⁵¹V in the f7/2–p3/2–f5/2–p1/2 shell model with a Gaussian force, spin 5/2

⁵¹V is modelled as three protons outside an inert ⁴⁸Ca core, in the finite basis of the orbits 0f7/2, 1p3/2, 0f5/2 and 1p1/2 at ε = 0, 3.5, 4.7 and 6 MeV. They interact only through the force v exp(−r₁₂²/b²), for oscillator orbitals of length b, with v = −30 MeV in spin singlets and 6 MeV in triplets. Bound E, the lowest of the 28 levels with spin I = 5/2.

Bounds are rounded outwards (lower ones down, upper ones up). Gaps come from the printed numbers, and each set of other percentages is rounded to sum to 100%, counting any unlisted rest.

Some diagonal elements of the interaction V, in MeV:
f7/2–f7/2, J = 0, 2, 4, 6: −1.79, −0.65, −0.28, −0.14
f7/2–p3/2, J = 2…5: −1.10, −0.08, −0.35, 0.22
f7/2–f5/2, J = 1…6: 0.44, 0.11, 0.22, −0.34, 0.16, −1.64
p3/2–p3/2, J = 0, 2: −1.77, −0.44
p3/2–f5/2, J = 1…4: 0.30, −0.02, −0.001, −0.70
f5/2–f5/2, J = 0, 2, 4: −1.23, −0.45, −0.13
Between J = 0 pairs in f7/2, p3/2, f5/2, p1/2, V ≈ [−1.79, −0.64, −1.93, −0.49; −0.64, −1.77, −0.59, −1.41; −1.93, −0.59, −1.23, −0.37; −0.49, −1.41, −0.37, −0.78].

Average over all determinants of (f7/2)³. Pair counts times means of the unrounded V are 3·(−0.335) for f7/2–f7/2. With Σε = 0, this centroid, taken without regard to spin, is −1.01.

H is the sum over 3 pairs of V + (ε₁ + ε₂)/2, whose lowest eigenvalues are at least −2.661 (J = 0), −1.235 (J = 2), −0.625 (J = 4) and −0.566 (J = 6). So E ≥ 3·(−2.661) ≥ −7.99. By Sasaki's bound one pair state holds at most (3 − 1)/2 = one pair, so filling the multiplets gives E ≥ 1·(−2.661) + 2·(−1.235) ≥ −5.14.

Minimizing ⟨H⟩ over two-body density matrices that obey necessary conditions gives a lower bound. Coupled to good angular momentum, the matrix has 94 entries, with ⟨I²⟩ = 35/4 (which fixes the spin only on average). D, Q and G require ⟨O†O⟩ ≥ 0 for O = aa, a†a† and a†a, and T1 and T2 require ⟨O†O + OO†⟩ ≥ 0 for a†a†a† and a†a†a, in blocks labelled by the rank of O. Where a row's optimum clearly violates a block not yet imposed, one is named.
conditions | blocks, largest size | E ≥ | gap | violated eigenvalue | time
D | 7, 8 | −5.39 | 87% | G(3): −0.18 | 30 ms
DQ | 14, 8 | −5.39 | 87% | G(3): −0.18 | 60 ms
DG | 15, 13 | −3.35 | 38% | T2(3/2): −0.033 | 0.1 s
DQG | 22, 13 | −3.35 | 38% | T2(3/2): −0.033 | 0.1 s
+T1 | 31, 28 | −3.35 | 38% | T2(3/2): −0.033 | 0.3 s
+T2 | 41, 89 | −3.24 | 36% | – | 3 s
From above, diagonalization (108 states, 30 ms) gives −1.73. So −3.24 ≤ E ≤ −1.73 MeV, with the lower bound from the +T2 row, whose own certificate isn't printed. Gaps to that upper bound are shares of 4.23 MeV, the depth of V's lowest eigenvalue.

In the trial state, the DQG certificate's squares make up its gap of 1.62 MeV (G 97%, D 3%). Of its 8 G blocks, these matter most. Listed, from unrounded values, are the lowest eigenvalue at the DQ optimum, the MeV lost if the block is dropped, its squares' value in the trial state, and the main transitions in its leading square.
block | eigenvalue | loss | value | transitions
(1) | −0.12 | 0.70 | 0.20 | 64% f5/2→f7/2, 10% p1/2→p3/2, 8% p3/2→p3/2
(3) | −0.18 | 0.39 | 0.65 | 29% f5/2→f7/2, 21% p1/2→f7/2, 14% f7/2→f7/2
(5) | −0.08 | 0.089 | 0.65 | 34% f5/2→f7/2, 29% p3/2→f7/2, 18% f7/2→f7/2
(2) | −0.04 | 0.012 | 0.06 | 29% f5/2→f7/2, 19% p3/2→f5/2, 18% p1/2→p3/2

The orbits' occupations (uncertified), and the number of pairs in the fullest J = 0 state:
optimum | f7/2 | p3/2 | f5/2 | p1/2 | pairs
DQ | 2.49 | 0.11 | 0.37 | 0.03 | 1.77
DQG | 2.85 | 0.03 | 0.11 | 0.01 | 1.20
+T1 | 2.85 | 0.03 | 0.11 | 0.01 | 1.20
+T2 | 2.85 | 0.03 | 0.10 | 0.01 | 1.14
diagonalization | 2.91 | 0.05 | 0.03 | 0.01 | <0.001

The lowest level of each of these spins, with the same H, has these two lower bounds and upper bound:
I | DQG | +T2 | E ≤
1/2 | −3.51 | −3.49 | 2.12
3/2 | −3.45 | −3.40 | −1.35
5/2 | −3.35 | −3.24 | −1.73
7/2 | −3.18 | −3.00 | −2.45
9/2 | −2.95 | −2.67 | −1.15
11/2 | −2.57 | −2.25 | −1.34
13/2 | −2.07 | −1.71 | 2.21
These figures can't order I = 1/2, 3/2, 5/2 or 9/2 against I = 7/2. Above the I = 7/2 level, I = 11/2 lies at 0.20 to 1.66 and I = 13/2 lies at 0.74 to 5.21 MeV.